Two qubits with Heisenberg exchange, and two modes with bond and transverse coupling

With Pauli matrices X, Y, Z and untruncated oscillators a and b, in units of a's quantum,
H = Z₁ + Z₂ − 0.25(X₁X₂ + Y₁Y₂ + Z₁Z₂) + a†a + b†b + 0.15(X₁X₂ + Y₁Y₂ + Z₁Z₂)(a + a†) + (0.6X₁ + 0.3X₂)(b + b†).
Bound the ground energy E from below, by sums of squares and by constraints on the ground state's moments.

Bounds are rounded outwards (lower ones down, upper ones up). Gaps and percentages come from the printed numbers, unless stated otherwise.

H is real and commutes with Z₁Z₂(−1)^(b†b). A Ritz state with up to 8 quanta gives E ≤ −2.44877560, which is S ≈ 0.199 below the uncoupled level at −2.250. Dropping the squares A†A with A = 0.15(X₁X₂ + Y₁Y₂ + Z₁Z₂) + a and A†A with A = 0.6X₁ + 0.3X₂ + b leaves −0.5175 + Z₁ + Z₂ − 0.565X₁X₂ − 0.205(Y₁Y₂ + Z₁Z₂), so E ≥ −2.7547, a gap of 1.5 S.

Any other squares A†A may be dropped too, if what remains acts on the qubits alone. Letting A combine a, a†, b, b† and qubit operators of the same symmetry gives −2.4595, closing 96% of that gap. Further terms in A, the best pair first, with the runners-up in brackets:
X₁X₂b and X₁X₂b†: −2.44972, 99.7% closed (in their place, the pair with Z₁b would reach about −2.45054 and that with Z₁Z₂b −2.45089).

Pruned and rounded, such a certificate is H = R + Σ Qᵢⱼvᵢ†vⱼ, with Q positive semidefinite and given by its lower triangle:
v = (X₁X₂, Y₁Y₂, Z₁Z₂, a),
Q = [0.023; 0.023, 0.023; 0.023, 0.023, 0.023; 0.15, 0.15, 0.15, 1].
v = (X₁, iY₁, X₂, iY₂, b, b†),
Q = [0.568; −0.455, 0.403; 0.147, −0.11, 0.263; −0.123, 0.114, −0.236, 0.227; 0.414, −0.188, 0.213, −0.1, 0.888; 0.186, −0.188, 0.087, −0.1, 0, 0.112].
Expanding reproduces H's terms with oscillators, here up to adjoints:
X₁b: 0.414 + 0.186 = 0.6
X₂b: 0.213 + 0.087 = 0.3
X₁X₂a: 0.15
Y₁Y₂a: 0.15
Z₁Z₂a: 0.15
a†a: 1
b†b: 0.888 + 0.112 = 1
iY₁b: 0.188 − 0.188 = 0
iY₂b: 0.1 − 0.1 = 0
What remains is R = −1.642 + 0.09Z₁ + 0.528Z₂ − 0.498X₁X₂ − 0.432Y₁Y₂ − 0.204Z₁Z₂, whose lowest eigenvalue gives E ≥ −2.468. This short version closes 94% of the first gap.

Allowing every A that is linear in the oscillators is the same as minimizing ⟨H⟩ over moments of degree 2 with all ⟨A†A⟩ ≥ 0, and gives −2.4487796. An eigenstate also has ⟨[H, O]⟩ = 0, which that optimum violates. For example, with shares from unrounded bounds:
[H, X₁X₂a²] = −0.3a + 0.3(Y₁Y₂a + Z₁Z₂a) − 2X₁X₂a² + 2i(X₁Y₂a² + Y₁X₂a²) has the mean 0.0024. Imposed alone, it closes 4.3% of what is left.
[H, iX₁Y₂a] = 0.15(Z₁ − Z₂) − 0.15iY₁X₂ − 0.5(Z₁a − Z₂a) + 2(X₁X₂a − Y₁Y₂a) − iX₁Y₂a + 0.3(Z₁a² + Z₁a†a − Z₂a² − Z₂a†a) − 0.6(X₁Z₂ab + X₁Z₂b†a) has the mean −2.0e-4. Imposed alone, it closes under 1% of what is left.
A ground state has ⟨O†[H, O]⟩ ≥ 0 as well, since O cannot lower its energy. The cases that limit the fourth moments are
O = a²: ⟨0.3(X₁X₂a†²a + Y₁Y₂a†²a + Z₁Z₂a†²a) + 2a†²a²⟩ ≤ 0.
O = ab: ⟨0.6X₁a†b†a + 0.3X₂a†b†a + 0.15(X₁X₂a†b†b + Y₁Y₂a†b†b + Z₁Z₂a†b†b) + 2a†b†ab⟩ ≤ 0.
O = b²: ⟨1.2X₁b†²b + 0.6X₂b†²b + 2b†²b²⟩ ≤ 0.

In the table O runs over the products whose commutator fits the degree, and ⟨Oᵢ†[H, Oⱼ]⟩ is a positive matrix.
constraints | moments | lower bound | gap/S | time
degree 2: squares | 65 | −2.4487796 | 2.0e-5 | 20 ms
and [H, O] | 65 | −2.4487778 | 1.1e-5 | 20 ms
and O†[H, O] | 65 | −2.4487777 | 1.1e-5 | 60 ms
degree 4: squares alone | 291 | −2.4487796 | 2.0e-5 | 0.2 s
and O†[H, O] for O = a², ab, b² | 291 | −2.44877579 | 9.5e-7 | 0.2 s
and [H, O] | 291 | −2.44877569 | 4.5e-7 | 0.3 s
and O†[H, O] | 291 | −2.44877562 | 1.0e-7 | 0.9 s
Squares of degree 4 alone gain nothing, as their quartic terms cannot cancel. The solver's residuals are bounded with the ground state's ‖aᵏψ‖ ≤ 0.45ᵏ and ‖bᵏψ‖ ≤ 0.9ᵏ, which follow from taking those powers for O. Maximizing ⟨H⟩ under the last row's constraints gives E ≤ −2.4487756 with no trial state.

With ⟨H⟩ held below the Ritz bound, the sixth row encloses these moments of the equal mixture of ground states:
moment | first row's optimum (uncertified) | proved
⟨Z₁⟩ | −0.902 | [−0.9022, −0.9021]
⟨Z₂⟩ | −0.955 | [−0.9546, −0.9545]
⟨X₁X₂⟩ | 0.138 | [0.1382, 0.1383]
⟨Y₁Y₂⟩ | −0.018 | [−0.0178, −0.0177]
⟨Z₁Z₂⟩ | 0.868 | [0.8683, 0.8684]
⟨X₁b⟩ | −0.266 | [−0.2659, −0.2658]
⟨X₂b⟩ | −0.187 | [−0.1873, −0.1872]
⟨X₁X₂a⟩ | −0.021 | [−0.0212, −0.0211]
⟨Y₁Y₂a⟩ | 0.003 | [0.0025, 0.0026]